The order of the 1s 3ℓ levels of the two-electron ion with Z = 2.5

Two electrons move in continuous space around a fixed nucleus of charge 2.5. In atomic units,
H = p₁²/2 + p₂²/2 − 2.5/r₁ − 2.5/r₂ + 1/r₁₂.
Without the repulsion, the second ³S, the third ¹S, the second ³P°, the second ¹P°, the lowest ³D and the lowest ¹D levels coincide, in the shell 1s 3ℓ. The superscripts 1 and 3 mean symmetry and antisymmetry in the positions of 1 and 2. The mark ° means odd parity. In all these sectors the continuum starts at E∞ = −3.125, the 1s energy of the one-electron ion. Prove in which order the levels lie, by enclosing their binding energies B = E∞ − E.

Bounds and intervals are rounded outwards (lower ends down, upper ends up). So are the percentages, which come from the printed intervals.

First-order perturbation theory, which proves no order, starts from B = 0.3472 and raises the energies by these amounts:
level | direct repulsion | exchange | B
³S | 0.2487 | −0.0144 | 0.1129
¹S | 0.2487 | 0.0144 | 0.0841
³P° | 0.2721 | −0.0113 | 0.0864
¹P° | 0.2721 | 0.0113 | 0.0638
³D | 0.2776 | −0.0006 | 0.0702
¹D | 0.2776 | 0.0006 | 0.0690
It suggests the energy order ³S < ³P° < ¹S < ³D < ¹D < ¹P°.

A proof needs an upper bound on one level to fall below a lower bound on another. Bazley's projection replaces 1/r₁₂ by the inverse of the matrix of r₁₂ on j hydrogenic states, which by Cauchy–Schwarz lowers every level. It bounds B for each level and for the next one of its sector:
level | j | B ≤ | next level's B ≤ | exponents of r₁, r₂ in its trial function
³S | 10 | 0.1515 | 0.0812 | (2.5, 0.65) (2.9, 2.9)
¹S | 13 | 0.1453 | 0.0788 | (2.5, 0.65) (2.9, 2.9)
³P° | 11 | 0.1360 | 0.0750 | (2.5, 0.85) (2.9, 2.9)
¹P° | 11 | 0.1305 | 0.0727 | (2.5, 0.85) (2.9, 2.9)
³D | 9 | 0.1268 | 0.0712 | (2.5, 0.85) (2.5, 2.5)
¹D | 9 | 0.1268 | 0.0712 | (2.5, 0.85) (1.9, 1.9)

With ρ the bound on the next level, Temple's inequality E ≥ ⟨H⟩ − σ²/(ρ − ⟨H⟩) turns a function of small variance σ² into a lower bound, and Lehmann's method picks the best one. Rayleigh–Ritz gives the upper bound. The functions are those exponentials times angular factors and polynomials of degree up to Ω in r₁, r₂, r₁₂. Some exponents were tuned beforehand with dozens of terms, which the times leave out. Brackets give the best interval for B so far, Bazley's bound included. A level is refined, up to Ω = 11 or 380 terms, only while its interval overlaps another's, and otherwise keeps its last one.
Ω = 2 (up to 12 terms, 0.2 s): ³S [0.1427, 0.1515], ¹S [0.1195, 0.1453], ³P° [0.113, 0.136], ¹P° [0.1019, 0.1305], ³D [0.1231, 0.1268], ¹D [0.1231, 0.1268]. In energy, this puts ³S below ³P°, ¹P°, ³D and ¹D.
Ω = 3 (up to 29 terms, 0.5 s): ³S [0.1462, 0.1473], ¹S [0.1329, 0.1453], ³P° [0.1277, 0.1360], ¹P° [0.1200, 0.1305], ³D [0.12490, 0.12546], ¹D [0.12486, 0.12552]. In energy, this puts ³S below ¹S; ¹S below ¹P°, ³D and ¹D; ³P° below ³D and ¹D.
Ω = 4 (up to 59 terms, 1 s): ¹S [0.1336, 0.1367], ³P° [0.12991, 0.13087], ¹P° [0.12332, 0.12497], ³D [0.125154, 0.125209], ¹D [0.125099, 0.125160]. In energy, this puts ¹S below ³P°; ³P° below ¹P°; ³D below ¹P°; ¹D below ¹P°.
Ω = 5 (up to 107 terms, 2 s): ³D [0.1251800, 0.1251850], ¹D [0.1251208, 0.1251271]. In energy, this puts ³D below ¹D.

So the energies obey ³S < ¹S < ³P° < ³D < ¹D < ¹P°. Between neighbours whose order is proved, B falls by 6.4 to 9.4% from ³S to ¹S, 2.0 to 5.0% from ¹S to ³P°, 3.6 to 4.4% from ³P° to ³D, 0.042 to 0.052% from ³D to ¹D and 0.12 to 1.5% from ¹D to ¹P°. First order misplaces ³P° below ¹S. Upper bounds on the energies alone would have put, for example, ¹D below ³P° at Ω = 2.